Thermal correlation of the spin-½ Heisenberg model on the Lieb lattice with two types of bond at T = 6

The infinite Lieb lattice has sites A, B and C in each cell (x,y). With a bare letter meaning cell 0, the bonds of type 1 are the translates of A–B and A–C; those of type 2 are the translates of A–B(−1,0) and A–C(0,−1). Each site has Pauli matrices σ = (X, Y, Z), and H is the sum of σᵢ·σⱼ over bonds of type 1 and −(1/2) σᵢ·σⱼ over bonds of type 2. Bound ⟨Z₁Z₂⟩, where spin 1 is on A and spin 2 is on B, in any equilibrium state at temperature T = 6 that has all of H's symmetries.

Bounds are rounded outwards (lower ones down, upper ones up), unless marked "about". Gaps come from the printed numbers.

In equilibrium no local operator a can lower the free energy, which gives the energy–entropy balance ⟨a†[H,a]⟩/T ≥ ⟨a†a⟩ ln(⟨a†a⟩/⟨aa†⟩). The right side is convex, and so at least its tangent (1 + t)⟨a†a⟩ − c⟨aa†⟩ whenever c ≥ eᵗ.

Number the nearby sites 3 = C, 4 = B(−1,0), 5 = C(0,−1), 6 = A(1,0). Then [H, Z₁] = −2iY₁X₂ + 2iX₁Y₂ − 2iY₁X₃ + 2iX₁Y₃ + iY₁X₄ − iX₁Y₄ + iY₁X₅ − iX₁Y₅, and so on. Symmetry, with complex conjugation, reduces the averages needed below to m₁ = ⟨Z₁Z₂⟩, m₂ = ⟨Z₁Z₄⟩, m₃ = ⟨Z₁Z₆⟩, m₄ = ⟨Z₂Z₃⟩, m₅ = ⟨Z₂Z₄⟩ and m₆ = ⟨Z₂Z₅⟩. Each inequality is scaled to whole numbers.

For a lower bound:
a = X₂ − X₁ − iY₁Z₂ + iZ₁Y₂ has ⟨a†a⟩ = 4 − 12m₁, ⟨aa†⟩ = 4 + 4m₁ and ⟨a†[H,a]⟩ = 16 − 60m₁ + 18m₂ − 6m₃ + 12m₄ − 6m₅ − 6m₆, and with t = 3/2, c = 9/2 gives 32 + 114m₁ + 9m₂ − 3m₃ + 6m₄ − 3m₅ − 3m₆ ≥ 0.
The positive operator (1 − X₁X₄)(1 − Y₁Y₄) gives 1 − 3m₂ ≥ 0.
The positive operator (1 − X₂X₃)(1 − Y₂Y₃) gives 1 − 3m₄ ≥ 0.
Added with weights 1, 3, 2, these make 37 + 114m₁ − 3m₃ − 3m₅ − 3m₆ ≥ 0. As no m exceeds 1 in size, m₁ ≥ −23/57, about −0.404.

For an upper bound:
a = X₁X₂ + Y₁Y₂ + Z₁Z₂ has ⟨a†a⟩ = 3 − 6m₁, ⟨aa†⟩ = 3 − 6m₁ and ⟨a†[H,a]⟩ = −12m₁ + 18m₂ − 6m₃ + 12m₄ − 6m₅ − 6m₆, and with t = 0, c = 1 gives −2m₁ + 3m₂ − m₃ + 2m₄ − m₅ − m₆ ≥ 0.
a = X₂ − X₁ + iY₁Z₂ − iZ₁Y₂ has ⟨a†a⟩ = 4 + 4m₁, ⟨aa†⟩ = 4 − 12m₁ and ⟨a†[H,a]⟩ = −16 − 28m₁ + 18m₂ + 2m₃ − 4m₄ + 2m₅ + 2m₆, and with t = −1/4, c = 11/14 gives −53 − 359m₁ + 63m₂ + 7m₃ − 14m₄ + 7m₅ + 7m₆ ≥ 0.
The positive operator (1 − X₁X₄)(1 − Y₁Y₄) gives 1 − 3m₂ ≥ 0.
Added with weights 7, 1, 27, these make −26 − 373m₁ + 3m₂ ≥ 0. As no m exceeds 1 in size, m₁ ≤ −23/373, about −0.062.

Imposing this for every a on k connected sites, at 12 equally spaced t up to ±1.1, with stationarity and positive density matrices on k + 1 sites, is a semidefinite program. Gaps are relative to the size of a 14-site cluster's uncertified −0.19.
k | shapes of k sites | unknown averages | m₁ ≥ | m₁ ≤ | gap | time
1 | 2 | 2 | −1.000 | 0.171 | 616% | 0.07 s
2 | 2 | 7 | −0.314 | −0.129 | 97% | 0.1 s
3 | 5 | 45 | −0.228 | −0.149 | 42% | 1 s

At k = 3, the range is [−0.667, 0.334] without the balance inequalities, [−0.570, −0.145] with only the negative t, [−0.228, −0.113] with only the positive t, and [−0.233, −0.146] with four t up to ±0.9. Leaving out stationarity changes neither end by as much as 0.001. At other temperatures, with the t spaced to suit, it is [−0.046, −0.041] at T = 24, [−0.100, −0.081] at T = 12, [−0.466, −0.237] at T = 3 and [−0.629, −0.347] at T = 3/2. At T = 3/2 the correlation is proved to be below −1/3, so the pair is entangled.